Five s and d bosons between the U(5) and SU(3) limits: the lowest L = 2 level

In the interacting boson model of a nucleus, five bosons occupy one s and five d states. With n_d the number of d bosons, d̃_m = (−1)^m d_(−m) and T_k = [d† × d̃] coupled to rank k,
H = 4 n_d − Q·Q + 5 T₄·T₄, Q = d†s + s†d̃ − (√7/2) T₂,
in units of the quadrupole strength. Bound E, the lowest energy with angular momentum L = 2.

After allowing for any numerical error, bounds are rounded outwards (lower ones down, upper ones up), and gaps come from the printed numbers. In the pair matrices, diagonal elements are rounded down, and the others away from zero.

Q is a generator of SU(3), and Q·Q = C/2 − 3L(L + 1)/8, with the Casimir C = λ² + μ² + λμ + 3λ + 3μ. Also T₄·T₄ = 18n_d(n_d + 5)/35 − [3τ(τ + 3) + L(L + 1)]/14, with τ the d bosons' seniority. So at L = 2, H = f − 0.5 C, with f = (118/7) n_d + (18/7) n_d² − (15/14) τ(τ + 3) + 3/28, and E is at least the sum of the parts' minima. This L allows τ = 1, 2, 4, 5 with n_d = τ, τ + 2, …, and f is least at n_d = 1, τ = 1. With C ≤ 10·13 (at λ = 10, μ = 0), E ≥ 15.25 − 65 ≥ −49.75.

H is also a sum over 10 pairs, once one-body terms are shared among 4 partners. On the pair states (s², d²) of spin 0, (sd, d²) of spin 2 and d² of spin 4, the pair Hamiltonian, rounded so that its lowest eigenvalues can only fall, is [−2.5, −4.4722; −4.4722, 19.625], [−0.6875, 3.7417; 3.7417, 11.0178] and 4.2678, with lowest eigenvalues ≥ −3.3698, −1.7814 and 4.2678. So E ≥ 10·(−3.3698) ≥ −33.70. Fixing ⟨L·L⟩ = 6 gives −27.85.

Squares of one-body operators can't be negative, so they can be subtracted from H first, as can any multiple of L·L − 6, which vanishes in this sector. The best choice, rounded, is O₁†·O₁ + 0.651 (L·L − 6), with O₁ = −0.16 d†s + 0.67 s†d̃ + 0.07 (√7/2) T₂. The pair matrices become [−2.1734, −3.9928; −3.9928, 25.6287], [−1.8943, 3.6749; 3.6749, 13.1363] and −2.7362, with lowest eigenvalues ≥ −2.7355, −2.7447 and −2.7362. So E ≥ 10·(−2.7447) ≥ −27.45. Unrounded, the bound is −27.37. Reoptimized, it falls to −27.85 without the squares of rank 2, while any other one kind can be left out to these digits.

The lowest L = 2 states of the three symmetry limits, and diagonalization (25 states), give upper bounds. The relaxations' moments are uncertified.
source | bound on E | ⟨n_d⟩ | ⟨n_d²⟩ | ⟨Q·Q⟩ | ⟨T₄·T₄⟩
U(5) vibrator | ≤ −17.74 | 1.00 | 1.00 | 30.75 | 1.80
O(6) γ-soft rotor | ≤ −6.69 | 2.00 | 5.20 | 47.35 | 6.53
SU(3) rotor | ≤ 6.06 | 3.07 | 10.69 | 62.75 | 11.30
diagonalization | ≤ −25.06 | 1.32 | 2.18 | 45.53 | 3.03
with squares (40 ms) | ≥ −27.37 | 0.58 | 2.19 | 38.22 | 1.71
pairs and L·L (30 ms) | ≥ −27.85 | 0.47 | 2.35 | 37.96 | 1.65
So −27.37 ≤ E ≤ −25.06, with the lower bound from the unrounded squares, which aren't printed. Relative to the quadrupole energy 45.53, the gaps are 54% for the separate Casimirs, 6.1% for pairs with ⟨L·L⟩ fixed and 5.1% with squares. Those last two fix only the mean of L·L, and mixing 3/55 of the true L = 10 level into the L = 0 one meets that at the energy (3/55)·42.68 + (52/55)·(−31.19) ≈ −27.16, which no positivity condition could exclude.

Two lower bounds and the upper bound, for even L up to 8:
L | Casimirs | with squares | E ≤
0 | −65.00 | −31.26 | −31.19
2 | −49.75 | −27.37 | −25.06
4 | −31.36 | −18.23 | −14.65
6 | −9.83 | −3.44 | 0.11
8 | 14.85 | 16.90 | 19.22
E(2) − E(0) lies between 3.82 and 6.20, and the ratio [E(4) − E(0)]/[E(2) − E(0)] between 2.10 and 4.33, which excludes a harmonic vibrator's 2.